Raising a lower bound one operator at a time: 8 electrons in 6 orbitals of N-methylacetamide with its N–H9 bond stretched to 1.20 Å

N-methylacetamide (C₃H₇NO, SMILES CNC(C)=O, with its heavy atoms numbered from the left), with its N–H9 bond stretched from 1.01 to 1.20 Å. Its heavy atoms lie in the xy plane. Bond lengths in Å: C3–O 1.21. We keep 8 electrons in 6 atom-centred combinations of RHF/6-31G orbitals, and freeze the other 32. They are 1 = sp(N→H9), 2 = s(H9), 3 = pz(C3), 4 = pz(O), 5 = p(O), 6 = pz(N).

Let a_p and b_p remove an up and a down electron from orbital p, and E_pq = a_p†a_q + b_p†b_q. Then H = Σ h_pq E_pq + ½ Σ (pq|rs) (E_pq E_rs − δ_qr E_ps) is defined by these rounded integrals, with h_pq = h_qp and (pq|rs) = (qp|rs) = (rs|pq). Any others are set to zero. That can drop small repulsion integrals, apart from their mean field, which we add to h. With that and the rounding, this H is only a model of the active space. Energies are in millihartree.
h11 = −3319, h22 = −2290, h33 = −2673, h44 = −3244, h55 = −3250, h66 = −3045, h12 = −302, h15 = −18, h25 = −9, h34 = −131, h36 = −101, h46 = −27
(11|11) = 897, (11|22) = 474, (11|33) = 322, (11|44) = 212, (11|55) = 221, (11|66) = 680, (22|22) = 760, (22|33) = 224, (22|44) = 155, (22|55) = 159, (22|66) = 370, (33|33) = 649, (33|44) = 368, (33|55) = 365, (33|66) = 335, (44|44) = 802, (44|55) = 692, (44|66) = 222, (55|55) = 738, (55|66) = 230, (66|66) = 688
(12|12) = 13, (13|13) = 2, (16|16) = 70, (26|26) = 5, (34|34) = 5, (35|35) = 2, (36|36) = 4, (45|45) = 38
(11|12) = −8, (11|15) = −11, (11|25) = 3, (11|34) = −6, (11|36) = −13, (11|46) = 10, (22|12) = 16, (22|15) = −4, (22|25) = −2, (22|34) = −4, (22|36) = −2, (33|12) = −3, (33|15) = 5, (33|25) = 3, (33|34) = −7, (33|36) = −10, (33|46) = 2, (44|12) = −3, (44|15) = 2, (44|25) = 3, (44|34) = −13, (44|36) = −7, (44|46) = 10, (55|12) = −4, (55|15) = 2, (55|25) = 3, (55|34) = −10, (55|36) = −7, (55|46) = 8, (66|12) = −14, (66|15) = −6, (66|25) = 3, (66|34) = −6, (66|36) = −7, (66|46) = 10
(13|16) = −5, (16|26) = 5, (16|56) = 2

E₀ is the lowest energy of this finite-basis H for N↑ = 4 up and N↓ = 4 down electrons. Write u_p = a_p†a_p and d_p = b_p†b_p for the occupations. ⟨H⟩ is linear in the moments, the expectation values of normal-ordered products, which make up the reduced density matrices (RDMs). As H is real, we can take the state to be real, so that a product and its adjoint have the same moment. We also average every state over exchanging up and down, so that ⟨d1⟩ = ⟨u1⟩ and so on. Minimizing ⟨H⟩ over all values of the moments that meet a chosen set of necessary conditions is a semidefinite program, and gives a lower bound (the variational 2-RDM method, or bootstrap).

The N-representability conditions that we impose are:
- Sum rules: ⟨(N↑ − 4)X⟩ = ⟨(N↓ − 4)X⟩ = 0, where X is 1, a_p†a_q or b_p†b_q.
- Box bounds: a product of occupations has a moment between 0 and 1, and any other moment is within ±0.5.
- ⟨A†A⟩ ≥ 0 for each single operator A that is a product of one or two creators or annihilators.
- The square O†O has ⟨O†O⟩ ≥ 0 for every real combination O of the operators in a chosen basis, so that their moment matrix ⟨A†B⟩ is positive semidefinite. It has a block for each way of changing N↑ and N↓, up to exchanging them: a†a (with b†b and 1), a†b, aa, ba, a†a†, a†b†, a and a†. Complete blocks give the P (pair), Q (hole pair) and G (particle–hole) conditions.

This H is small enough to diagonalize, so we do that first. To make a trial state, we take the main kets of the exact lowest state, and optimize and round their amplitudes. This trial state, which we don't normalize, gives an upper bound. In its kets, pq creates the singlet pair a_p†b_q† + a_q†b_p†, and pp creates a_p†b_p†.
ψ = 100|11 44 55 66⟩ + 100|12 44 55 66⟩ + 82|12 34 55 66⟩ + 79|11 34 55 66⟩ + 60|22 44 55 66⟩ + 53|11 36 44 55⟩ + 51|22 34 55 66⟩ + 47|12 36 44 55⟩ − 38|11 33 46 55⟩ − 35|12 33 46 55⟩ + 30|12 33 55 66⟩ + 28|11 33 55 66⟩ + 23|22 36 44 55⟩ + 19|22 33 55 66⟩ − 18|22 33 46 55⟩ + 15|11 33 44 55⟩ + 11|12 33 44 55⟩ − 8|11 25 44 66⟩ − 5|11 25 36 44⟩ + 5|15 22 44 66⟩ + 5|22 33 44 55⟩ − 4|11 25 34 66⟩ − 3|11 22 34 55⟩ − 3|11 22 44 55⟩ + 3|15 22 34 66⟩ + 3|15 22 36 44⟩ + 3|16 23 44 55⟩ − 2|11 25 33 44⟩ + 2|11 25 33 46⟩ − 2|16 24 33 55⟩ − |15 22 33 46⟩
Its energy is U ≈ −14951.324, and its correlation energy, counted from the determinant of its most occupied natural orbitals, is 48. The orbitals hold 1.20, 0.80, 0.79, 1.44, 2.00 and 1.77 electrons. By the gap we mean U minus the lower bound, and by a gain or loss a rise or fall of the lower bound. We also solve with complete blocks beforehand, and use that bound and E₀ to judge our progress and decide when to stop.

We start from 101 operators, and add 38 by a quick search that, after each solve, takes the candidate with the highest estimated gain per operator. That gives this basis:
Block a†a: all but a1†a5, a2†a5, a2†a6, a3†a5, a3†a6, a4†a6, a5†a1, a5†a2, a5†a3, u5, a5†a6, a6†a2, a6†a3, a6†a5, b1†b5, b2†b5, b2†b6, b3†b5, b3†b6, b5†b2, b5†b3, d5, b5†b6, b6†b1, b6†b2, b6†b4 and b6†b5
Block a†b: all but a1†b5, a1†b6, a2†b5, a3†b6, a4†b5, a5†b2, a5†b4, a5†b5, a5†b6, a6†b1, a6†b3, a6†b4 and a6†b5
Block aa: a2a1, a3a1, a4a1, a3a2, a4a2, a5a2, a4a3
Block ba: all but b5a1, b6a2, b5a3, b5a4, b6a4, b1a5, b2a5, b3a5, b4a5, b5a5, b6a5, b2a6, b4a6 and b5a6
Block a†a†: all but a1†a6†, a2†a5†, a3†a5†, a4†a5† and a5†a6†
Block a†b†: all but a1†b6†, a2†b6†, a3†b6†, a4†b5†, a4†b6†, a5†b1†, a5†b2†, a5†b4†, a5†b5†, a5†b6†, a6†b1†, a6†b2†, a6†b4† and a6†b5†
Block a: all but a5 and a6
Block a†: all but a5†
The bound is then −14966.45.

At each step we look for single operators or small groups that would rule out the current minimizer, and shortlist them, mainly by cheap estimates that use ψ. We try each candidate by solving again, and keep the one that raises the bound most per operator. Those that we show or work through are picked afterwards: the winner, and a sample that favours large gains and violations. Choices are made before rounding, and ties or very near ties are broken arbitrarily. Gains, losses and computed bounds follow from the rounded gaps, so a very small gain or loss shows as zero. Moments, matrix entries, weights and other diagnostics are each rounded from unrounded values, so they can disagree in the last digits, or show as zero when small. Numbers are computed in floating point unless they are called proved. Proved bounds are rounded outwards, and the windows between them come from the printed numbers, as do percentages. By the minimizer we mean the optimal moments, taken near their analytic centre if they aren't unique.

The dual solution is a certificate: it writes ⟨H⟩ as the bound plus nonnegative terms, such as weighted squares. A term's slack is its value in ψ, so the slacks add up to the gap and show where the bound, or ψ, falls short. In a tight certificate, an operator's square can therefore have a large weight only if the operator nearly annihilates ψ. A certificate's split into squares isn't unique, so squares that we quote in different places can come from different splits. If a square averages to −v at the minimizer, forcing it up to zero should raise the bound by about kv²/2, where k is its stiffness. A new operator often gains more than that, since it allows other squares too. One extra solve gives the stiffness of every square: 1/k = gᵀ(∇²Φ)⁻¹g, where g is the gradient of that average with respect to the independent moments, and Φ = −μ Σ log det is the interior-point solver's barrier, summed over the blocks and scalar inequalities, at the central path's point with μ = gap/200.

Step 1. The gap is 15.13. We try 29 candidates, and show 7.
Terms with most slack, taking at most one from each block: the square of u1 + 0.97 d1 + 0.7 u2 − 2.45 + … with weight 415 has 4.5; the square of a1†b1 + 0.62 a2†b1 − 0.6 a1†b2 − 0.21 a6†b6 + … with weight 319 has 1.2.
The off-diagonal moments that lower the minimizer's energy most, relative to ψ, are ⟨a3†a6⟩ = 0.268 (0.260 in ψ; coefficient −404 in ⟨H⟩, counting every term with this moment), ⟨a1†a5⟩ = 0.07 (0.03 in ψ; coefficient −72 in ⟨H⟩), ⟨a4†b4†b5a5⟩ = −0.04 (0.00 in ψ; coefficient 76 in ⟨H⟩) and ⟨a1†b6†b1a6⟩ = −0.025 (−0.004 in ψ; coefficient 140 in ⟨H⟩).
add | lowest eigenvector of the enlarged matrix | eigenvalue −v | eigenvector's square in ψ | k | kv²/2 | gain
a1†a5 | 0.5 u1 − 0.4 b6†b3 + 0.4 u2 − 0.1 a1†a5 + … | −0.0058 | 0.0085 | 38 | <0.01 | 3.15
b3†b5 | 0.7 a5†a4 + 0.5 b4†b5 + 0.3 b3†b5 + 0.3 b4†b2 + … | −0.021 | 0.010 | 2.6 | <0.01 | 0.00
b3†b6 | 0.4 b3†b6 − 0.4 b1†b2 + 0.4 d1 + 0.3 b4†b6 + … | −0.012 | 0.0035 | 13 | <0.01 | 3.06
b5†b2 | 0.7 b5†b2 − 0.3 b3†b4 + 0.3 a3†a4 − 0.3 b6†b3 + … | −0.042 | 0.0060 | 0.88 | <0.01 | 0.19
b1a5 | 0.7 b3a3 + 0.5 b1a2 − 0.3 b2a1 + 0.09 b1a5 + … | −0.0010 | 0.0044 | 840 | <0.01 | 0.00
a1†a6† | 0.8 a1†a6† + 0.5 a1†a3† − 0.2 a2†a4† − 0.2 a2†a6† + … | −0.012 | 0.0022 | 7100 | 0.51 | 1.10
a5†b5† | 0.7 a5†b5† + 0.5 a4†b4† + 0.3 a3†b3† + 0.2 a4†b3† + … | −0.047 | 0.0011 | 1.6 | <0.01 | 1.79
We keep a1†a5, which moves an electron from p(O) to sp(N→H9).
A wider check afterwards shows that we missed a3†a6, which would have gained 3.20.

Step 2. The gap is 11.98. We try 30 candidates, and show 9.
The minimizer has ⟨u1d2⟩ = 0.303 (0.296 in ψ) and ⟨d1a1†a2⟩ = 0.295 (0.299 in ψ; coefficient −32 in ⟨H⟩). For A = a1†b2, B = a1†b1, C = a4†b6 and D = a2†b5,
⟨A†A⟩ = ⟨u2⟩ − ⟨u1d2⟩ = 0.10395
⟨A†B⟩ = ⟨a1†a2⟩ − ⟨d1a1†a2⟩ = 0.17081, ⟨B†B⟩ = ⟨u1⟩ − ⟨u1d1⟩ = 0.2938
⟨A†C⟩ = −⟨a1†b6†b2a4⟩ = −0.0153, ⟨B†C⟩ = −⟨a1†b4†b1a6⟩ = 0.0128, ⟨C†C⟩ = ⟨u6⟩ − ⟨u4d6⟩ = 0.231
⟨A†D⟩ = −⟨a1†b5†b2a2⟩ = 0.0275, ⟨B†D⟩ = −⟨a1†b2†b1a5⟩ = −0.0272, ⟨C†D⟩ = −⟨a2†b6†b5a4⟩ = 0, ⟨D†D⟩ = ⟨u5⟩ − ⟨u2d5⟩ = 0.58
So O = A − 0.6B + 0.1C − 0.07D has ⟨O†O⟩ = −0.00083, against 0.0031 in ψ.
Adding a2†b5 would give the enlarged matrix the lowest eigenvalue −0.0011, whose eigenvector's square has stiffness 1600, which suggests a gain of less than 0.01. It gains 0.10.
Other candidates:
add | eigenvector | −v | in ψ | k | kv²/2 | gain
a3†a6 | 0.5 b5†b1 − 0.4 a1†a2 + 0.4 u6 + 0.3 a3†a6 + … | −0.013 | 0.0036 | 4000 | 0.34 | 2.78
a4†a6, a5†a2, b5†b2 | 0.6 a5†a2 + 0.5 b5†b2 − 0.4 b6†b3 + 0.2 u3 + … | −0.044 | 0.010 | 0.35 | <0.01 | 0.26
a5†a3 | 0.7 a5†a3 + 0.4 a2†a4 − 0.4 a2†a3 − 0.3 a1†a6 + … | −0.027 | 0.0061 | 0.71 | <0.01 | 0.02
b5†b3 | 0.7 b5†b3 + 0.4 b2†b4 − 0.4 b2†b3 − 0.3 b1†b6 + … | −0.027 | 0.0061 | 0.71 | <0.01 | 0.03
b6†b2 | 0.6 b6†b2 + 0.4 a4†a2 + 0.4 b3†b2 − 0.3 a4†a1 + … | −0.020 | 0.0061 | 4.7 | <0.01 | 0.32
b4a6 | 0.7 b3a3 − 0.4 b4a3 + 0.3 b4a4 + 0.2 b4a6 + … | −0.0016 | 0.0017 | 8500 | 0.01 | 0.24
a1†a6† | 0.7 a1†a6† + 0.6 a1†a3† − 0.3 a2†a6† − 0.2 a2†a4† + … | −0.010 | 0.0018 | 12000 | 0.60 | 1.22
a5†b5† | 0.7 a5†b5† + 0.6 a4†b4† + 0.2 a3†b3† + 0.2 a3†b4† + … | −0.042 | 0.0008 | 1.7 | <0.01 | 2.09
We keep a3†a6, which moves an electron from pz(N) to pz(C3).

Step 3. The gap is 9.20. We try 28 candidates, and show 12.
Terms with most slack: the square of u1 + 0.68 d1 + 0.68 u6 − 2.01 + … with weight 598 has 2.2; the square of a1†b1 + 0.62 a2†b1 − 0.61 a1†b2 − 0.22 a6†b6 + … with weight 318 has 1.2.
(a) The minimizer has ⟨a2†b4†b2a6⟩ = −0.010 (0.003 in ψ; coefficient 0 in ⟨H⟩) and ⟨a1†b4†b1a6⟩ = −0.013 (−0.003 in ψ; coefficient 0 in ⟨H⟩). For A = a6†b4, B = a1†b1, C = a2†b2 and D = a3†b4,
⟨A†A⟩ = ⟨u4⟩ − ⟨u4d6⟩ = 0.084
⟨A†B⟩ = −⟨a1†b4†b1a6⟩ = 0.013, ⟨B†B⟩ = ⟨u1⟩ − ⟨u1d1⟩ = 0.294
⟨A†C⟩ = −⟨a2†b4†b2a6⟩ = 0.010, ⟨B†C⟩ = −⟨a1†b2†b1a2⟩ = −0.290, ⟨C†C⟩ = ⟨u2⟩ − ⟨u2d2⟩ = 0.299
⟨A†D⟩ = −⟨d4a3†a6⟩ = −0.174, ⟨B†D⟩ = −⟨a1†b3†b1a4⟩ = 0.013, ⟨C†D⟩ = −⟨a2†b3†b2a4⟩ = −0.005, ⟨D†D⟩ = ⟨u4⟩ − ⟨u3d4⟩ = 0.39
So O = A − 0.8B − 0.7C + 0.4D has ⟨O†O⟩ = −0.023, against 0.0078 in ψ.
Adding a6†b4 would give eigenvalue −0.018 and stiffness 40, so we expect 0.01. It gains 0.27.
(b) The minimizer has ⟨a4†b4†b5a5⟩ = −0.035 (0.000 in ψ; coefficient 76 in ⟨H⟩), ⟨u4⟩ = 0.724, ⟨u5⟩ = 0.991, ⟨u4d4⟩ = 0.473 and ⟨u5d5⟩ = 0.982. For O = a5†b5† + 0.7 a4†b4†,
⟨O†O⟩ = [1 − 2⟨u5⟩ + ⟨u5d5⟩] + 0.49[1 − 2⟨u4⟩ + ⟨u4d4⟩] + 1.4⟨a4†b4†b5a5⟩ = 0.000 + 0.012 − 0.049 = −0.037, against 0.014 in ψ.
Adding a5†b5† would give eigenvalue −0.043 and stiffness 0.94, so we expect less than 0.01. It gains 1.93.
Gains from other candidates: a3†a5 → 0.00; a5†a2 → 0.00; b3†b5 → 0.00; b5†b3 → 0.25; b6†b1 → 0.04; a6†b3 → 0.24; b5a1 → 0.00; a1†a6† → 0.39; a4†a5† → 0.86; a2†b6† → 0.05.
We keep a5†b5†, which puts a pair into p(O). Since a5†b5† puts an electron into the nearly full p(O), it nearly annihilates ψ, and its square averages to about 0 there. The new certificate has a5†b5† in the square of a5†b5† + 0.06 a4†b4† + …, with weight 632, and its cross terms with a5†b5† supply all of the coefficient 76 of ⟨a4†b4†b5a5⟩ in ⟨H⟩.

Step 4. The gap is 7.27. We try 27 candidates, and show 9.
Off the diagonal, the energy is lowered most by ⟨a3†a6⟩ = 0.267 (0.260 in ψ; coefficient −404 in ⟨H⟩), ⟨a1†b6†b1a6⟩ = −0.023 (−0.004 in ψ; coefficient 140 in ⟨H⟩) and ⟨a1†a5⟩ = 0.047 (0.027 in ψ; coefficient −72 in ⟨H⟩).
The minimizer has ⟨a1†b4†b1a6⟩ = −0.012 (−0.003 in ψ; coefficient 0 in ⟨H⟩) and ⟨a2†b4†b2a6⟩ = −0.004 (0.003 in ψ; coefficient 0 in ⟨H⟩). For A = a6†b4, B = a1†b1, C = a2†b2 and D = a3†b4,
⟨A†A⟩ = ⟨u4⟩ − ⟨u4d6⟩ = 0.084
⟨A†B⟩ = −⟨a1†b4†b1a6⟩ = 0.0123, ⟨B†B⟩ = ⟨u1⟩ − ⟨u1d1⟩ = 0.294
⟨A†C⟩ = −⟨a2†b4†b2a6⟩ = 0.0040, ⟨B†C⟩ = −⟨a1†b2†b1a2⟩ = −0.291, ⟨C†C⟩ = ⟨u2⟩ − ⟨u2d2⟩ = 0.298
⟨A†D⟩ = −⟨d4a3†a6⟩ = −0.174, ⟨B†D⟩ = −⟨a1†b3†b1a4⟩ = 0.012, ⟨C†D⟩ = −⟨a2†b3†b2a4⟩ = −0.006, ⟨D†D⟩ = ⟨u4⟩ − ⟨u3d4⟩ = 0.392
So O = A − 0.8B − 0.8C + 0.4D has ⟨O†O⟩ = −0.016, against 0.0058 in ψ.
Adding a6†b4 would give eigenvalue −0.012 and stiffness 3.0, so we expect less than 0.01. It gains 0.17.
Other candidates:
add | eigenvector | −v | in ψ | k | kv²/2 | gain
a5†a2 | 0.8 a5†a2 + 0.4 u3 − 0.3 b6†b3 − 0.2 a3†a6 + … | −0.030 | 0.0046 | 0.34 | <0.01 | 0.01
a6†a2 | 0.7 a6†a2 + 0.4 a3†a2 − 0.3 b1†b4 − 0.2 b4†b1 + … | −0.015 | 0.0052 | 1.4 | <0.01 | 0.42
b5†b3 | 0.7 b5†b3 − 0.4 b2†b3 + 0.4 b2†b4 − 0.2 b1†b6 + … | −0.026 | 0.0051 | 0.44 | <0.01 | 0.23
a6†b3 | 0.7 a6†b3 + 0.5 a2†b2 + 0.4 a1†b2 + 0.3 a1†b1 + … | −0.017 | 0.0010 | 0.71 | <0.01 | 0.15
a1†a6† | 0.7 a1†a6† + 0.6 a1†a3† + 0.3 a2†a3† − 0.3 a1†a4† + … | −0.0032 | 0.0026 | 46000 | 0.24 | 0.32
a4†a5† | 0.8 a4†a5† + 0.4 a2†a3† + 0.3 a1†a3† − 0.3 a2†a6† + … | −0.017 | 0.0033 | 0.57 | <0.01 | 0.65
a1†b6† | 0.7 a1†b6† + 0.5 a5†b3† + 0.3 a1†b3† − 0.3 a3†b1† + … | −0.013 | 0.0018 | 0.63 | <0.01 | 0.73
a5†b6† | 0.8 a5†b6† + 0.3 a2†b4† + 0.3 a2†b3† − 0.3 a1†b4† + … | −0.016 | 0.0068 | 0.55 | <0.01 | 0.01
We keep a1†b6†, which puts a pair into sp(N→H9) and pz(N). The operator a1†b6† + 0.4 a1†b3† puts an electron into the bonding combination of pz(N) and pz(C3), φ6 + 0.4φ3 (where φ_p is orbital p), which already holds 1.00 down electrons. So its square averages to only 0.0011 in ψ, against 0.038 for a1†b6† alone. The new certificate has a1†b6† in the square of a1†b6† + 0.43 a1†b3† − 0.1 a1†b4† + 0.06 a2†b3† + …, with weight 279, and its cross terms with a1†b6† supply −238 of the coefficient −404 of ⟨a3†a6⟩ in ⟨H⟩.

Step 5. The gap is 6.54. We try 28 candidates, and show 10.
Slack in each block or other part of the certificate, leaving out any that rounds to zero: single operators 0.4, a†a 3.0, a†b 0.9, ba 0.5, a†a† 0.5, a†b† 1.2.
Terms with most slack: the square of u1 + 0.71 u2 + 0.69 u6 − 1.81 + … with weight 715 has 1.6; the square of a1†b1 + 0.61 a2†b1 − 0.58 a1†b2 − 0.25 a6†b6 + … with weight 272 has 0.7; the square of a6†b6† + 0.52 a5†b5† + 0.44 a6†b3† + 0.33 a1†b1† + … with weight 289 has 0.5.
(a) The minimizer has ⟨u3a2†a5⟩ = −0.036 (−0.011 in ψ; coefficient 12 in ⟨H⟩). For A = a5†a2, B = u3, C = a3†a4 and D = a3†a6,
⟨A†A⟩ = ⟨u2⟩ − ⟨u2u5⟩ = 0.006
⟨A†B⟩ = ⟨u3a2†a5⟩ = −0.036, ⟨B†B⟩ = ⟨u3⟩ = 0.402
⟨A†C⟩ = −⟨a2†a3†a5a4⟩ = 0, ⟨B†C⟩ = ⟨a3†a4⟩ = 0.386, ⟨C†C⟩ = ⟨u4⟩ − ⟨u3u4⟩ = 0.60
⟨A†D⟩ = ⟨a2†a3†a6a5⟩ = 0, ⟨B†D⟩ = ⟨a3†a6⟩ = 0.266, ⟨C†D⟩ = ⟨a4†a6⟩ − ⟨u3a4†a6⟩ = 0.000, ⟨D†D⟩ = ⟨u6⟩ − ⟨u3u6⟩ = 0.60
So O = A + 0.6B − 0.4C − 0.3D has ⟨O†O⟩ = −0.024, against 0.014 in ψ.
Adding a5†a2 would give eigenvalue −0.029 and stiffness 0.31, so we expect less than 0.01. It gains 0.02.
(b) The minimizer has ⟨a1†a3†a5a4⟩ = −0.018 (−0.007 in ψ; coefficient 0 in ⟨H⟩) and ⟨a2†a3†a5a4⟩ = 0 (0.008 in ψ; coefficient 0 in ⟨H⟩). For A = a4†a5†, B = a1†a3† and C = a2†a3†,
⟨A†A⟩ = 1 − ⟨u4⟩ − ⟨u5⟩ + ⟨u4u5⟩ = 0
⟨A†B⟩ = ⟨a1†a3†a5a4⟩ = −0.018, ⟨B†B⟩ = 1 − ⟨u1⟩ − ⟨u3⟩ + ⟨u1u3⟩ = 0.237
⟨A†C⟩ = ⟨a2†a3†a5a4⟩ = 0, ⟨B†C⟩ = −⟨a1†a2⟩ + ⟨u3a1†a2⟩ = −0.284, ⟨C†C⟩ = 1 − ⟨u2⟩ − ⟨u3⟩ + ⟨u2u3⟩ = 0.357
So O = A + 0.6B + 0.5C has ⟨O†O⟩ = −0.017, against 0.0062 in ψ.
Adding a4†a5† would give eigenvalue −0.016 and stiffness 0.51, so we expect less than 0.01. It gains 0.66.
Gains from other candidates: a6†a3 → 0.17; b5†b2 → 0.02; b5†b3 → 0.11; b6†b2 → 0.11; a2†b5 → 0.02; a5a3, a5a4 and a6a5 → 0.00; a2†b6† → 0.15; a6†b1† → 0.46.
We keep a4†a5†, which puts a pair into pz(O) and p(O). To see why a4†a5† and a1†a4† go together, note that a4†a5†|11 25 34 66⟩ = −a1†a4†|12 34 55 66⟩. These kets have amplitudes −4 and 82 in ψ, so they cancel in a4†a5† − 0.049 a1†a4†. Its square averages to 0.000033 in ψ, against 0.00029 for a4†a5† alone. The new certificate has a4†a5† in the square of a4†a5† − 0.05 a1†a4† − 0.001 a2†a4† + …, with weight 988, and its cross terms with a4†a5† supply 2.9 of the coefficient 12 of ⟨u4a2†a5⟩ in ⟨H⟩.

Step 6. The gap is 5.88. We try 29 candidates, and show 13.
(a) The minimizer has ⟨a1†b6†b1a6⟩ = −0.020 (−0.004 in ψ; coefficient 140 in ⟨H⟩) and ⟨u1d6⟩ = 0.513 (0.525 in ψ). For A = a1†b6†, B = a6†b1†, C = a1†b3† and D = a3†b1†,
⟨A†A⟩ = 1 − ⟨u1⟩ − ⟨u6⟩ + ⟨u1d6⟩ = 0.035
⟨A†B⟩ = ⟨a1†b6†b1a6⟩ = −0.0196, ⟨B†B⟩ = 1 − ⟨u1⟩ − ⟨u6⟩ + ⟨u1d6⟩ = 0.035
⟨A†C⟩ = −⟨a3†a6⟩ + ⟨d1a3†a6⟩ = −0.091, ⟨B†C⟩ = ⟨a1†b3†b1a6⟩ = 0.014, ⟨C†C⟩ = 1 − ⟨u1⟩ − ⟨u3⟩ + ⟨u1d3⟩ = 0.24
⟨A†D⟩ = ⟨a1†b3†b1a6⟩ = 0.014, ⟨B†D⟩ = −⟨a3†a6⟩ + ⟨d1a3†a6⟩ = −0.091, ⟨C†D⟩ = ⟨a1†b3†b1a3⟩ = 0.007, ⟨D†D⟩ = 1 − ⟨u1⟩ − ⟨u3⟩ + ⟨u1d3⟩ = 0.24
So O = A + B + 0.3C + 0.3D has ⟨O†O⟩ = −0.017, against 0.0041 in ψ.
Adding a6†b1† would give eigenvalue −0.0074 and stiffness 19000, so we expect 0.52. It gains 0.48.
(b) The minimizer has ⟨a2†b6†b3a5⟩ = 0 (−0.010 in ψ; coefficient 0 in ⟨H⟩) and ⟨d4a2†a5⟩ = −0.039 (−0.027 in ψ; coefficient 12 in ⟨H⟩). For A = a5†a2, B = b6†b3 and C = d4,
⟨A†A⟩ = ⟨u2⟩ − ⟨u2u5⟩ = 0.0054
⟨A†B⟩ = ⟨a2†b6†b3a5⟩ = 0, ⟨B†B⟩ = ⟨u3⟩ − ⟨u3u6⟩ = 0.126
⟨A†C⟩ = ⟨d4a2†a5⟩ = −0.039, ⟨B†C⟩ = ⟨u4a3†a6⟩ = 0.266, ⟨C†C⟩ = ⟨u4⟩ = 0.72
So O = A − 0.4B + 0.2C has ⟨O†O⟩ = −0.0038, against 0.0050 in ψ.
Adding a5†a2 would give eigenvalue −0.025 and stiffness 0.29, so we expect less than 0.01. It gains 0.06.
Gains from other candidates: a6†a3 → 0.21; b1†b5 → 0.07; b2†b5 → 0.00; b6†b1 → 0.04; a2†b5 → 0.02; a6†b3 → 0.27; a6†b3 and a6†b4 → 0.55; a3†a5† → 0.38; a5†a6† → 0.01; a3†b6† → 0.04; a4†b6† → 0.09.
We keep a6†b1†, which puts a pair into sp(N→H9) and pz(N). The operator a6†b1† + 0.4 a3†b1† puts an electron into the bonding combination of pz(N) and pz(C3), φ6 + 0.4φ3, which already holds 1.00 up electrons. So its square averages to only 0.0011 in ψ, against 0.038 for a6†b1† alone. The new certificate has a6†b1† in the square of a6†b1† + 0.4 a1†b6† + 0.36 a3†b1† − 0.1 a4†b1† + …, with weight 161, and its cross terms with a6†b1† supply −116 of the coefficient −404 of ⟨a3†a6⟩ in ⟨H⟩.

Step 7. The gap is 5.40. We try 29 candidates, and show 10.
Off the diagonal, the energy is lowered most by ⟨a3†a6⟩ = 0.265 (0.260 in ψ; coefficient −404 in ⟨H⟩), ⟨a1†b6†b1a6⟩ = −0.014 (−0.004 in ψ; coefficient 140 in ⟨H⟩) and ⟨a1†a5⟩ = 0.042 (0.027 in ψ; coefficient −72 in ⟨H⟩).
add | eigenvector | −v | in ψ | k | kv²/2 | gain
a5†a2 | 0.8 a5†a2 − 0.3 u6 − 0.3 b6†b3 + 0.3 u3 + … | −0.025 | 0.0034 | 0.27 | <0.01 | 0.05
a6†a2 | 0.7 a6†a2 + 0.4 b4†b2 + 0.3 b3†b1 + 0.3 a3†a2 + … | −0.020 | 0.0059 | 1.3 | <0.01 | 0.26
a6†a3 | 0.6 a6†a3 + 0.5 b6†b3 − 0.3 u6 + 0.2 u3 + … | −0.0032 | 0.0012 | 3500 | 0.02 | 0.20
a2†b5 | 0.6 a1†b1 − 0.4 a1†b2 + 0.4 a2†b2 + 0.06 a2†b5 + … | −0.0010 | 0.0016 | 300 | <0.01 | 0.03
a3†b6 | 0.5 a6†b6 − 0.4 a5†b1 + 0.4 a3†b6 − 0.3 a2†b2 + … | −0.0092 | 0.0016 | 1.0 | <0.01 | 0.28
a6†b4 | 0.7 a6†b4 − 0.6 a2†b2 − 0.3 a1†b1 + 0.2 a2†b1 + … | −0.015 | 0.0017 | 6.5 | <0.01 | 0.25
a3†a5† | 0.7 a3†a5† + 0.6 a2†a6† − 0.3 a1†a3† + 0.2 a1†a4† + … | −0.015 | 0.0015 | 0.32 | <0.01 | 0.38
a5†a6† | 0.7 a5†a6† − 0.6 a2†a6† + 0.2 a1†a3† + 0.2 a1†a4† + … | −0.021 | 0.0007 | 0.41 | <0.01 | 0.01
a3†b6† | 0.6 a3†b6† + 0.5 a6†b3† + 0.3 a3†b3† + 0.3 a2†b5† + … | −0.0040 | 0.0015 | 39 | <0.01 | 0.03
a6†b5† | 0.8 a6†b5† + 0.3 a4†b2† + 0.3 a1†b6† − 0.3 a4†b1† + … | −0.015 | 0.0066 | 0.46 | <0.01 | 0.03
We keep a3†a5†, which puts a pair into pz(C3) and p(O). Note that a3†a5†|11 25 44 66⟩ = −a1†a3†|12 44 55 66⟩. These kets have amplitudes −8 and 100 in ψ, so they cancel in a3†a5† − 0.08 a1†a3†. Its square averages to 0.00011 in ψ, against 0.0014 for a3†a5† alone. The new certificate has a3†a5† in the square of a3†a5† + 0.7 a4†a5† − 0.07 a1†a3† + …, with weight 238, and its cross terms with a3†a5† supply −334 of the coefficient −524 of ⟨a3†a4⟩ in ⟨H⟩.

Step 8. The gap is 5.02. We try 30 candidates, and show 8.
add | eigenvector | −v | in ψ | k | kv²/2 | gain
a6†a2 | 0.7 a6†a2 + 0.4 b4†b2 + 0.3 b3†b1 + 0.3 a3†a2 + … | −0.018 | 0.0059 | 1.1 | <0.01 | 0.23
a6†a3 | 0.5 a6†a3 − 0.3 a6†a4 − 0.3 d1 + 0.3 b6†b3 + … | −0.0016 | 0.0010 | 5600 | 0.01 | 0.27
a6†a3, b5†b2 | 0.7 b5†b2 − 0.5 a6†a3 + 0.2 b4†b6 + 0.2 a6†a4 + … | −0.016 | 0.0024 | 0.25 | <0.01 | 0.37
b6†b2 | 0.7 b6†b2 + 0.4 a4†a2 + 0.3 b3†b2 + 0.3 a3†a1 + … | −0.018 | 0.0063 | 1.0 | <0.01 | 0.21
a1†b5 | 0.7 a1†b1 − 0.5 a1†b2 + 0.3 a2†b2 − 0.07 a1†b5 + … | −0.00083 | 0.0014 | 5600 | <0.01 | 0.09
a6†b3, a6†b4 | 0.6 a2†b2 + 0.5 a6†b3 − 0.5 a6†b4 − 0.3 a2†b1 + … | −0.022 | 0.0010 | 0.60 | <0.01 | 0.54
a6†b4 | 0.7 a6†b4 − 0.6 a2†b2 − 0.3 a1†b1 + 0.2 a2†b1 + … | −0.013 | 0.0017 | 6.7 | <0.01 | 0.25
a5†a6† | 0.7 a5†a6† − 0.5 a2†a6† + 0.4 a1†a4† + 0.2 a1†a3† + … | −0.014 | 0.0010 | 1.0 | <0.01 | 0.09
We keep a6†a3, which moves an electron from pz(C3) to pz(N).

Step 9. The gap is 4.75. We try 25 candidates.
Slack by part: single operators 0.17, a†a 2.43, a†b 0.38, ba 0.40, a†a† 0.22, a†b† 1.15.
As a check, we then solve for each operator not yet in block a†a, with these gains: a2†a5 → 0.03; a2†a6 → 0.00; a3†a5 → 0.01; a4†a6 → 0.14; a5†a1 → 0.02; a5†a2 → 0.11; a5†a3 → 0.02; u5 → 0.00; a5†a6 → 0.00; a6†a2 → 0.27; a6†a5 → 0.00; b1†b5 → 0.18; b2†b5 → 0.02; b2†b6 → 0.00; b3†b5 → 0.01; b3†b6 → 0.22; b5†b2 → 0.10; b5†b3 → 0.02; d5 → 0.00; b5†b6 → 0.00; b6†b1 → 0.03; b6†b2 → 0.26; b6†b4 → 0.06; b6†b5 → 0.00.
And for each not yet in block a†b: a1†b5 → 0.10; a1†b6 → 0.00; a2†b5 → 0.06; a3†b6 → 0.22; a4†b5 → 0.00; a5†b2 → 0.01; a5†b4 → 0.00; a5†b5 → 0.00; a5†b6 → 0.00; a6†b1 → 0.00; a6†b3 → 0.19; a6†b4 → 0.26; a6†b5 → 0.00.
The best of these is also the best of our candidates. We keep a6†a2, which moves an electron from s(H9) to pz(N). The operator a6†a2 + 0.4 a3†a2 puts an electron into the bonding combination of pz(N) and pz(C3), φ6 + 0.4φ3, which already holds 1.00 up electrons. So its square averages to only 0.0017 in ψ, against 0.043 for a6†a2 alone. The new certificate has a6†a2 in the square of a6†a2 + 0.46 a3†a2 + 0.3 a1†a3 − 0.3 a6†a1 + …, with weight 36.

Step 10. The gap is 4.48. We try 27 candidates, and show 7.
add | eigenvector | −v | in ψ | k | kv²/2 | gain
a5†a2 | 0.8 a5†a2 − 0.5 b6†b3 − 0.2 u6 − 0.2 a3†a6 + … | −0.017 | 0.0032 | 0.28 | <0.01 | 0.10
b1†b5 | 0.5 d2 − 0.4 u3 + 0.4 d1 − 0.07 b1†b5 + … | −0.0011 | 0.0015 | 250 | <0.01 | 0.18
b3†b6 | 0.6 b5†b1 + 0.4 b3†b6 − 0.3 d3 + 0.2 b4†b6 + … | −0.0036 | 0.0013 | 3200 | 0.02 | 0.21
a1†b5 | 0.5 a3†b4 + 0.4 a1†b2 − 0.4 a5†b1 + 0.06 a1†b5 + … | −0.00066 | 0.00080 | 3800 | <0.01 | 0.01
a6†b3 | 0.6 a6†b3 + 0.4 a1†b2 − 0.3 a2†b1 + 0.3 a2†b2 + … | −0.0025 | 0.0011 | 4100 | 0.01 | 0.10
b4a6 | 0.6 b3a3 − 0.4 b4a3 − 0.3 b3a6 + 0.2 b4a6 + … | −0.0020 | 0.0014 | 35000 | 0.07 | 0.20
a6†b2† | 0.7 a3†b5† − 0.7 a6†b2† + 0.2 a3†b1† − 0.1 a3†b2† + … | −0.013 | 0.0010 | 0.21 | <0.01 | 0.05
We keep b3†b6, which moves an electron from pz(N) to pz(C3). The operator b3†b6 + 1.5 b4†b6 puts an electron into the bonding combination of pz(C3) and pz(O), φ3 + 1.5φ4, which already holds 0.98 down electrons. So its square averages to only 0.061 in ψ, against 0.60 for b3†b6 alone. The new certificate has b3†b6 in the square of u2 − 0.92 d3 + 0.48 b3†b6 − 0.74 + …, with weight 131, and its cross terms with b3†b6 supply −207 of the coefficient −404 of ⟨a3†a6⟩ in ⟨H⟩.

Step 11. The gap is 4.27. We try 25 candidates, and show 8.
Terms with most slack: the square of u2 + 0.87 u1 − 0.68 d4 − 1.77 + … with weight 503 has 1.0; the square of a6†b6† + 0.59 a5†b5† + 0.3 a1†b1† + 0.3 a6†b3† + … with weight 289 has 0.39; the square of b3a3 − 0.26 b3a4 − 0.26 b4a3 − 0.26 b3a6 + … with weight 54 has 0.20.
add | eigenvector | −v | in ψ | k | kv²/2 | gain
b2†b6 | 0.6 b5†b4 − 0.4 b1†b6 − 0.3 b2†b6 − 0.3 a5†a4 + … | −0.0050 | 0.0038 | 1200 | 0.02 | 0.05
b5†b2 | 0.7 b5†b2 − 0.5 a6†a3 + 0.3 a6†a4 − 0.2 b3†b6 + … | −0.016 | 0.0020 | 0.24 | <0.01 | 0.11
a1†b6 | 0.7 a6†b2 + 0.4 a1†b4 + 0.4 a2†b4 + 0.2 a1†b6 + … | −0.00052 | 0.0029 | 1700 | <0.01 | 0.00
a2†b5 | 0.5 a4†b3 + 0.4 a4†b4 + 0.4 a3†b4 − 0.05 a2†b5 + … | −0.00082 | 0.00061 | 62 | <0.01 | 0.01
a6†b3 | 0.6 a6†b3 + 0.4 a1†b2 + 0.4 a2†b2 − 0.3 a2†b1 + … | −0.0027 | 0.0012 | 2900 | 0.01 | 0.08
b4a6 | 0.6 b3a3 − 0.4 b4a3 − 0.3 b3a6 + 0.2 b4a6 + … | −0.0021 | 0.0016 | 36000 | 0.08 | 0.17
b6a4 | 0.7 b3a3 − 0.4 b3a4 − 0.3 b6a3 + 0.2 b6a4 + … | −0.0020 | 0.0017 | 9100 | 0.02 | 0.17
a6†b4† | 0.7 a6†b4† − 0.5 a1†b2† − 0.4 a2†b2† − 0.2 a5†b5† + … | −0.0071 | 0.00065 | 2.3 | <0.01 | 0.11
We keep b4a6, which takes a pair from pz(O) and pz(N).

Step 12. The gap is 4.10. We try 26 candidates, and show 9.
(a) The minimizer has ⟨a1†b6†b5a6⟩ = −0.005 (0.000 in ψ; coefficient 8 in ⟨H⟩) and ⟨u6⟩ = 0.876 (0.884 in ψ). For A = a5†b1, B = a6†b6, C = a3†b6 and D = a2†b1,
⟨A†A⟩ = ⟨u1⟩ − ⟨u1d5⟩ = 0.0032
⟨A†B⟩ = −⟨a1†b6†b5a6⟩ = 0.0051, ⟨B†B⟩ = ⟨u6⟩ − ⟨u6d6⟩ = 0.1198
⟨A†C⟩ = −⟨a1†b3†b5a6⟩ = 0, ⟨B†C⟩ = −⟨d6a3†a6⟩ = −0.2484, ⟨C†C⟩ = ⟨u6⟩ − ⟨u3d6⟩ = 0.521
⟨A†D⟩ = −⟨d1a2†a5⟩ = 0.029, ⟨B†D⟩ = −⟨a1†b6†b2a6⟩ = −0.003, ⟨C†D⟩ = −⟨a1†b3†b2a6⟩ = −0.009, ⟨D†D⟩ = ⟨u1⟩ − ⟨u1d2⟩ = 0.30
So O = A − 0.9B − 0.4C − 0.1D has ⟨O†O⟩ = −0.0085, against 0.0016 in ψ.
Adding a3†b6 would give eigenvalue −0.0072 and stiffness 0.72, so we expect less than 0.01. It gains 0.17.
(b) The minimizer has ⟨a2†b3†b6a5⟩ = −0.023 (−0.011 in ψ; coefficient 0 in ⟨H⟩) and ⟨a2†b4†b6a5⟩ = 0 (0.008 in ψ; coefficient 0 in ⟨H⟩). For A = a5†a2, B = b4†b6 and C = b3†b6,
⟨A†A⟩ = ⟨u2⟩ − ⟨u2u5⟩ = 0.0045
⟨A†B⟩ = ⟨a2†b4†b6a5⟩ = 0, ⟨B†B⟩ = ⟨u6⟩ − ⟨u4u6⟩ = 0.275
⟨A†C⟩ = ⟨a2†b3†b6a5⟩ = −0.0228, ⟨B†C⟩ = −⟨u6a3†a4⟩ = −0.387, ⟨C†C⟩ = ⟨u6⟩ − ⟨u3u6⟩ = 0.601
So O = A + 0.5B + 0.35C has ⟨O†O⟩ = −0.0045, against 0.0093 in ψ.
Adding a5†a2 would give eigenvalue −0.016 and stiffness 0.26, so we expect less than 0.01. It gains 0.08.
Gains from other candidates: b1†b5 → 0.01; b2†b6 → 0.05; b5†b2 → 0.07; a1†b6 → 0.00; b6a4 → 0.08; a5†b6† → 0.14; a6†b5† → 0.14.
We keep a3†b6, which moves an electron from pz(N) to pz(C3) and flips its spin. The operator a3†b6 + 2.3 a6†b6 puts an electron into the bonding combination of pz(C3) and pz(N), φ3 + 2.3φ6, which already holds 1.00 up electrons. So its square averages to only 0.0087 in ψ, against 0.53 for a3†b6 alone. The new certificate has a3†b6 in the square of a1†b1 − 0.93 a1†b2 + 0.72 a2†b1 + 0.53 a6†b6 + 0.24 a3†b6 + …, with weight 77, and its cross terms with a3†b6 supply −19 of the coefficient −28 of ⟨d6a3†a6⟩ in ⟨H⟩.

Step 13. The gap is 3.93. We try 25 candidates, and show 12.
(a) The minimizer has ⟨a1†a4†a6a5⟩ = −0.012 (−0.007 in ψ; coefficient 0 in ⟨H⟩) and ⟨u6⟩ = 0.876 (0.884 in ψ). For A = b5†b4, B = b1†b6, C = b2†b6 and D = b1†b3,
⟨A†A⟩ = ⟨u4⟩ − ⟨u4u5⟩ = 0.0043
⟨A†B⟩ = −⟨a1†a4†a6a5⟩ = 0.0116, ⟨B†B⟩ = ⟨u6⟩ − ⟨u1u6⟩ = 0.3517
⟨A†C⟩ = −⟨a2†a4†a6a5⟩ = −0.0043, ⟨B†C⟩ = −⟨u6a1†a2⟩ = −0.4148, ⟨C†C⟩ = ⟨u6⟩ − ⟨u2u6⟩ = 0.522
⟨A†D⟩ = ⟨a1†a4†a5a3⟩ = −0.0158, ⟨B†D⟩ = ⟨a3†a6⟩ − ⟨u1a3†a6⟩ = 0.103, ⟨C†D⟩ = −⟨a1†a6†a3a2⟩ = −0.117, ⟨D†D⟩ = ⟨u3⟩ − ⟨u1u3⟩ = 0.156
So O = A − 0.4B − 0.3C + 0.16D has ⟨O†O⟩ = −0.0017, against 0.0031 in ψ.
Adding b2†b6 would give eigenvalue −0.0033 and stiffness 1800, so we expect 0.01. It gains 0.04.
(b) The minimizer has ⟨a2†a3†a6a5⟩ = 0 (−0.011 in ψ; coefficient 0 in ⟨H⟩) and ⟨u5u6⟩ = 0.873 (0.883 in ψ). For A = a5†a6†, B = a1†a3† and C = a2†a3†,
⟨A†A⟩ = 1 − ⟨u5⟩ − ⟨u6⟩ + ⟨u5u6⟩ = 0.002
⟨A†B⟩ = ⟨a1†a3†a6a5⟩ = 0.017, ⟨B†B⟩ = 1 − ⟨u1⟩ − ⟨u3⟩ + ⟨u1u3⟩ = 0.241
⟨A†C⟩ = ⟨a2†a3†a6a5⟩ = 0, ⟨B†C⟩ = −⟨a1†a2⟩ + ⟨u3a1†a2⟩ = −0.285, ⟨C†C⟩ = 1 − ⟨u2⟩ − ⟨u3⟩ + ⟨u2u3⟩ = 0.358
So O = A − 0.6B − 0.5C has ⟨O†O⟩ = −0.013, against 0.0057 in ψ.
Adding a5†a6† would give eigenvalue −0.011 and stiffness 0.34, so we expect less than 0.01. It gains 0.13.
Gains from other candidates: a5†a2 → 0.10; b6†b1 → 0.09; a4†b5 and a6†b1 → 0.00; a5†b2 → 0.02; a5†b6 → 0.00; a6†b3 → 0.05; b6a4 → 0.09; a2†a5† → 0.03; a5†b6† → 0.13; a6†b5† → 0.13.
We keep a5†a6†, which puts a pair into p(O) and pz(N). Since a5†a6† puts an electron into the nearly full p(O), it nearly annihilates ψ, and its square averages to only 0.0004 there. The new certificate has a5†a6† in the square of a3†a5† + 0.36 a5†a6† − 0.31 a4†a5† + 0.13 a1†a4† + …, with weight 276, and its cross terms with a5†a6† supply −62 of the coefficient −108 of ⟨a4†a6⟩ in ⟨H⟩.

Step 14. The gap is 3.80. We try 24 candidates, and show 13.
(a) The minimizer has ⟨a1†b3†b5a4⟩ = −0.007 (0.000 in ψ; coefficient 0 in ⟨H⟩) and ⟨a2†b4†b5a4⟩ = −0.007 (0.000 in ψ; coefficient 0 in ⟨H⟩). For A = a4†b5†, B = a2†b3†, C = a1†b3† and D = a2†b4†,
⟨A†A⟩ = 1 − ⟨u4⟩ − ⟨u5⟩ + ⟨u4d5⟩ = 0
⟨A†B⟩ = ⟨a2†b3†b5a4⟩ = 0, ⟨B†B⟩ = 1 − ⟨u2⟩ − ⟨u3⟩ + ⟨u2d3⟩ = 0.358
⟨A†C⟩ = ⟨a1†b3†b5a4⟩ = −0.0066, ⟨B†C⟩ = −⟨a1†a2⟩ + ⟨d3a1†a2⟩ = −0.287, ⟨C†C⟩ = 1 − ⟨u1⟩ − ⟨u3⟩ + ⟨u1d3⟩ = 0.243
⟨A†D⟩ = ⟨a2†b4†b5a4⟩ = −0.0067, ⟨B†D⟩ = −⟨a3†a4⟩ + ⟨d2a3†a4⟩ = −0.227, ⟨C†D⟩ = ⟨a1†b3†b4a2⟩ = 0.182, ⟨D†D⟩ = 1 − ⟨u2⟩ − ⟨u4⟩ + ⟨u2d4⟩ = 0.158
So O = A + 0.5B + 0.32C + 0.3D has ⟨O†O⟩ = −0.0046, against 0.0038 in ψ.
Adding a4†b5† would give eigenvalue −0.0061 and stiffness 0.33, so we expect less than 0.01. It gains 0.49.
(b) The minimizer has ⟨a2†b3†b6a5⟩ = −0.026 (−0.011 in ψ; coefficient 0 in ⟨H⟩) and ⟨a2†b4†b6a5⟩ = 0 (0.008 in ψ; coefficient 0 in ⟨H⟩). For A = a5†b6†, B = a2†b4† and C = a2†b3†,
⟨A†A⟩ = 1 − ⟨u5⟩ − ⟨u6⟩ + ⟨u5d6⟩ = 0.002
⟨A†B⟩ = ⟨a2†b4†b6a5⟩ = 0, ⟨B†B⟩ = 1 − ⟨u2⟩ − ⟨u4⟩ + ⟨u2d4⟩ = 0.158
⟨A†C⟩ = ⟨a2†b3†b6a5⟩ = −0.026, ⟨B†C⟩ = −⟨a3†a4⟩ + ⟨d2a3†a4⟩ = −0.227, ⟨C†C⟩ = 1 − ⟨u2⟩ − ⟨u3⟩ + ⟨u2d3⟩ = 0.36
So O = A + 0.6B + 0.4C has ⟨O†O⟩ = −0.013, against 0.0064 in ψ.
Adding a5†b6† would give eigenvalue −0.016 and stiffness 0.26, so we expect less than 0.01. It gains 0.08.
Gains from other candidates: a2†a6 → 0.02; a5†a2 → 0.08; b2†b6 → 0.03; b5†b2 → 0.06; b6†b1 → 0.08; a1†b5 → 0.02; a6†b3 → 0.05; b6a4 → 0.09; a2†b6† → 0.07; a5†b4† → 0.49; a6†b5† → 0.08.
We keep a4†b5†, which puts a pair into pz(O) and p(O). Note that a4†b5†|11 25 34 66⟩ = a4†b1†|12 34 55 66⟩. These kets have amplitudes −4 and 82 in ψ, so they cancel in a4†b5† + 0.049 a4†b1†. Its square averages to 0.000032 in ψ, against 0.00029 for a4†b5† alone. The new certificate has a4†b5† in the square of a4†b5† + 0.15 a3†b5† + 0.06 a4†b1† − 0.03 a6†b1† + …, with weight 1001, and its cross terms with a4†b5† supply −300 of the coefficient −524 of ⟨a3†a4⟩ in ⟨H⟩.

Step 15. The gap is 3.31. We try 27 candidates, and show 9.
Slack by part: a†a 1.49, a†b 0.23, ba 0.34, a†a† 0.32, a†b† 0.93.
Off the diagonal, the energy is lowered most by ⟨a3†a6⟩ = 0.264 (0.260 in ψ; coefficient −404 in ⟨H⟩), ⟨a1†b6†b1a6⟩ = −0.011 (−0.004 in ψ; coefficient 140 in ⟨H⟩), ⟨a1†b1†b6a6⟩ = −0.010 (−0.005 in ψ; coefficient 140 in ⟨H⟩) and ⟨a1†a5⟩ = 0.033 (0.027 in ψ; coefficient −72 in ⟨H⟩).
add | eigenvector | −v | in ψ | k | kv²/2 | gain
a5†a2 | 0.7 a5†a2 − 0.5 b6†b3 + 0.4 b4†b6 − 0.2 a6†a4 + … | −0.014 | 0.0024 | 0.18 | <0.01 | 0.11
b2†b6 | 0.5 a6†a1 + 0.5 a5†a4 + 0.3 a3†a2 − 0.2 b2†b6 + … | −0.0014 | 0.0018 | 3100 | <0.01 | 0.05
b5†b2 | 0.7 b5†b2 − 0.6 a6†a3 + 0.3 a6†a4 + 0.1 b6†b3 + … | −0.010 | 0.0006 | 0.15 | <0.01 | 0.14
b6†b1 | 0.6 b6†b1 + 0.6 a6†a1 + 0.3 a3†a2 + 0.3 b3†b2 + … | −0.0020 | 0.0027 | 33000 | 0.07 | 0.09
a6†b3 | 0.7 a6†b3 + 0.5 a2†b2 + 0.3 a3†b3 − 0.2 a2†b1 + … | −0.0019 | 0.00086 | 8800 | 0.02 | 0.04
a6†b4 | 0.7 a6†b4 − 0.5 a2†b2 − 0.4 a1†b2 + 0.2 a4†b6 + … | −0.0028 | 0.00090 | 4600 | 0.02 | 0.05
b6a4 | 0.7 b3a3 + 0.4 b4a4 − 0.3 b3a4 + 0.1 b6a4 + … | −0.00058 | 0.00074 | 74000 | 0.01 | 0.11
a5†b4† | 0.7 a4†b5† + 0.7 a5†b4† + 0.03 a1†b4† + 0.03 a4†b1† + … | −0.0010 | 0.00002 | 130000 | 0.07 | 0.07
a5†b6† | 0.8 a5†b6† + 0.3 a2†b4† − 0.3 a1†b4† − 0.2 a3†b2† + … | −0.013 | 0.0062 | 0.23 | <0.01 | 0.04
We keep b5†b2, which moves an electron from s(H9) to p(O).

Step 16. The gap is 3.17. We try 25 candidates, and show 6.
add | eigenvector | −v | in ψ | k | kv²/2 | gain
b6†b1 | 0.6 b6†b1 + 0.6 a6†a1 + 0.4 a3†a2 + 0.3 b3†b2 + … | −0.0020 | 0.0027 | 31000 | 0.06 | 0.07
a5†b6 | 0.7 a5†b3 + 0.4 a5†b6 − 0.4 a6†b2 − 0.2 a3†b2 + … | −0.00021 | 0.00049 | 11000 | <0.01 | 0.00
a6†b3 | 0.7 a6†b3 + 0.4 a2†b2 + 0.4 a3†b3 − 0.2 a2†b1 + … | −0.0016 | 0.00090 | 10000 | 0.01 | 0.03
a5†b4† | 0.7 a4†b5† + 0.7 a5†b4† + … | −0.0012 | 0.00001 | 130000 | 0.09 | 0.08
a5†b6† | 0.8 a5†b6† − 0.3 a3†b2† + 0.3 a2†b4† − 0.2 a1†b4† + … | −0.010 | 0.0048 | 0.24 | <0.01 | 0.01
a6†b4† | 0.6 a6†b4† − 0.4 a5†b5† − 0.4 a1†b2† − 0.4 a2†b2† + … | −0.0033 | 0.00043 | 0.46 | <0.01 | 0.10
We keep a6†b4†, which puts a pair into pz(O) and pz(N).

In tables, O combines the new operators, and perhaps some already in the basis, so that its square has a negative average at the minimizer.

Steps 17 to 22, showing only what we keep:
step | gap | add | O | ⟨O†O⟩ | in ψ | gain
17 | 3.07 | b6a4 | (no short one found with round coefficients and a sizeable violation) | – | – | 0.11
18 | 2.961 | a5†b4† | a4†b5† + a5†b4† | −0.0027 | 0.00057 | 0.102
19 | 2.859 | b6†b1 | a6†a1 + b6†b1 + 0.52 b3†b2 + 0.5 a3†a2 − 0.06 a4†a5 − 0.06 b4†b5 | −0.0010 | 0.0045 | 0.090
20 | 2.769 | a6†b4 | a1†b2 − 0.9 a6†b4 + 0.6 a2†b2 − 0.5 a3†b3 − 0.3 a4†b6 | −0.0080 | 0.0022 | 0.079
21 | 2.690 | a6†b3 | a1†b2 + 0.7 a6†b3 + 0.6 a2†b2 − 0.5 a6†b4 | −0.0043 | 0.0031 | 0.094
22 | 2.596 | a5†b6† | a5†b6† + 0.6 a4†b1† + 0.6 a4†b2† | −0.011 | 0.0049 | 0.091

With 22 operators added, the bound is −14953.829 and the gap is 2.505. We stop here, because little is left to gain in this way.

To judge what completing one block would gain, we can add up kv²/2 over the negative eigenvectors that it would have at the last minimizer:
block | lowest eigenvalue | Σ kv²/2 | gain
a†a | −0.046 | 0.001 | 0.243
a†b | −0.048 | 0.010 | 0.046
aa | 0.0024 | 0 | 0.000
ba | −0.010 | <0.001 | 0.021
a†a† | −0.0029 | 0.001 | 0.046
a†b† | −0.050 | 0.001 | 0.055
Completing every block, which gives all of P, Q and G, would leave a gap of 2.023. Adding the T1 and T2 conditions as well, ⟨O†O + OO†⟩ ≥ 0 for every cubic O, would leave 0.310.

The sum-of-squares certificate for the conditions that we chose, rounded to rational numbers and verified in exact arithmetic, proves E₀ ≥ −14953.830. These are some of its main squares:
weight | operator | slack
608 | a4†b4† + 0.49 a4†b3† + 0.23 a6†b4† − 0.11 a3†b4† + … | 0.07
282 | d2 + 0.79 b1†b2 + 0.73 u2 − 0.61 + … | 0.31
236 | u1 + 0.86 d1 − 0.76 a6†a3 − 1.55 + … | 0.38
220 | a2†b1† − 0.69 a1†b2† + 0.32 a1†b1† + 0.12 a2†b2† + … | 0.04
200 | a3†b3† + 0.72 a3†b4† − 0.34 a6†b4† + 0.23 a4†b3† + … | 0.04
125 | b3a3 − 0.48 b4a3 − 0.47 b3a4 + 0.46 b4a4 + … | 0.14

With the trial state, we have proved −14953.830 ≤ E₀ ≤ −14951.324, a window of 2.506, or 5.2% of ψ's correlation energy. Our earlier diagonalization gave E₀ ≈ −14951.617, so the lower bound is off by 2.213 and the upper by 0.293.